Charge transfer with four strictly correlated electrons on 7 sites of a square lattice

A finite lattice model has four electrons, at most one per site. The sites are A (0,0), B (0,1), C (1,1), D (0,2), E (1,2), F (0,3), G (1,3):

  A
  B C
  D E
  F G

The Coulomb pair energy 60/r is rounded to w = 60, 42, 30, 27, 20, 19 at squared distances r² = 1, 2, 4, 5, 9, 10. For 0 ≤ x ≤ 0.8 the mean occupations are ρ = A x, B 0.8, C 0.7, D 1 − x, E 1 − x, F 0.2 + x, G 0.3. A plan is a mixture of configurations (lists of occupied sites) with these means, and V(x) is the least mean repulsion of any plan.

The pair energies are
   B  C  D  E  F  G
A 60 42 30 27 20 19
B    60 60 42 30 27
C       42 60 27 30
D          60 60 42
E             42 60
F                60

Lower bounds. For a potential u on the sites, let c be the least of repulsion minus summed u over the 35 configurations. Averaging over a plan gives V(x) ≥ c + Σ u_i ρ_i(x), a line of slope u_A + u_F − u_D − u_E. Each u below is optimal at the stated x, and a configuration that attains c is in brackets.
1. At x = 0, u = (0, 63, 60, 93, 90, 30, 27) has c = 261 − 243 = 18 (ACDE) and Σuρ = 289.5 − 153x, so V ≥ 307.5 − 153x.
2. At x = 0.8, u = (5, 56, 23, 38, 5, 16, 0) has c = 239 − 100 = 139 (ABCF) and Σuρ = 107.1 − 22x, so V ≥ 246.1 − 22x.
3. Lines 1 and 2 cross at x ≈ 0.47, where u = (0, 56, 40, 73, 57, 17, 1) has c = 221 − 130 = 91 (ABEF) and Σuρ = 206.5 − 113x, so V ≥ 297.5 − 113x.
4. Lines 1 and 3 cross at x = 0.25, where u = (0, 58, 40, 73, 70, 15, 12) has c = 279 − 201 = 78 (ABDE) and Σuρ = 224 − 128x, so V ≥ 302 − 128x.
5. Lines 2 and 3 cross at x ≈ 0.56, where u = (5, 63, 45, 45, 27, 18, 0) has c = 239 − 131 = 108 (ABCF) and Σuρ = 157.5 − 49x, so V ≥ 265.5 − 49x.
6. Lines 1 and 4 cross at x = 0.22, where u = (0, 63, 45, 78, 75, 15, 12) has c = 279 − 216 = 63 (ABDE) and Σuρ = 241.5 − 138x, so V ≥ 304.5 − 138x.
7. Lines 2 and 5 cross at x ≈ 0.72, where u = (5, 61, 28, 43, 10, 16, 0) has c = 239 − 110 = 129 (ABCF) and Σuρ = 124.6 − 32x, so V ≥ 253.6 − 32x.

Upper bounds. At both ends, and wherever the highest line changes, a plan attains it:
x = 0: 0.5 BCDE + 0.3 BDEG + 0.2 CDEF costs 0.5·324 + 0.3·291 + 0.2·291 = 307.5.
Lines 1 and 6, x = 3/15 = 0.2: 0.2 ACDE + 0.2 BCDG + 0.2 BCEF + 0.2 BDEF + 0.1 BCDE + 0.1 BDEG costs 0.2·261 + 0.2·261 + 0.2·261 + 0.2·294 + 0.1·324 + 0.1·291 = 276.9.
Lines 6 and 4, x = 2.5/10 = 0.25: 0.25 BCDG + 0.25 BCEF + 0.2 ACDE + 0.2 BDEF + 0.05 ABDE + 0.05 BDEG costs 0.25·261 + 0.25·261 + 0.2·261 + 0.2·294 + 0.05·279 + 0.05·291 = 270.
Lines 4 and 3, x = 4.5/15 = 0.3: 0.3 BCDG + 0.2 ACDE + 0.2 BCEF + 0.2 BDEF + 0.1 ABEF costs 0.3·261 + 0.2·261 + 0.2·261 + 0.2·294 + 0.1·221 = 263.6.
Lines 3 and 5, x = 32/64 = 0.5: 0.3 ABEF + 0.3 BCDG + 0.2 ACDF + 0.2 BCEF costs 0.3·221 + 0.3·261 + 0.2·221 + 0.2·261 = 241.
Lines 5 and 7, x = 11.9/17 = 0.7: 0.3 ABEF + 0.2 ABCF + 0.2 ACDF + 0.2 BCFG + 0.1 BCDG costs 0.3·221 + 0.2·239 + 0.2·221 + 0.2·234 + 0.1·261 = 231.2.
Lines 7 and 2, x = 7.5/10 = 0.75: 0.25 ABCF + 0.25 ABEF + 0.25 BCFG + 0.2 ACDF + 0.05 ABDG costs 0.25·239 + 0.25·221 + 0.25·234 + 0.2·221 + 0.05·238 = 229.6.
x = 0.8: 0.3 ABCF + 0.2 ABEF + 0.2 ACDF + 0.2 BCFG + 0.1 ABFG costs 0.3·239 + 0.2·221 + 0.2·221 + 0.2·234 + 0.1·216 = 228.5.
Mixing neighbouring plans attains it in between, so V is exact throughout. Its greatest sag below its end-to-end chord is 17.13, and relative to that the largest gap was 51% with 2 lines, 24% with 3 or 4 and 1.8% with 5 or 6.

At a kink two potentials are optimal, so their difference stops a combination of counts n from fluctuating:
x | slope | in every optimal plan
0.2 | −153 → −138 | n(AB) = 1
0.25 | −138 → −128 | n(AFG) = 1
0.3 | −128 → −113 | 2n(F) − 2n(B) − 11n(G) − 13n(E) = −13, and also n(EG) = 1
0.5 | −113 → −49 | 2n(B) − 4n(F) − 6n(G) − 33n(D) − 35n(E) = −37, and also n(DE) = 1
0.7 | −49 → −32 | 2n(AG) − 15n(CE) = −13
0.75 | −32 → −22 | n(AFG) = 2
For any bias b between −113 and −49, V(x) − bx is least at x = 0.5.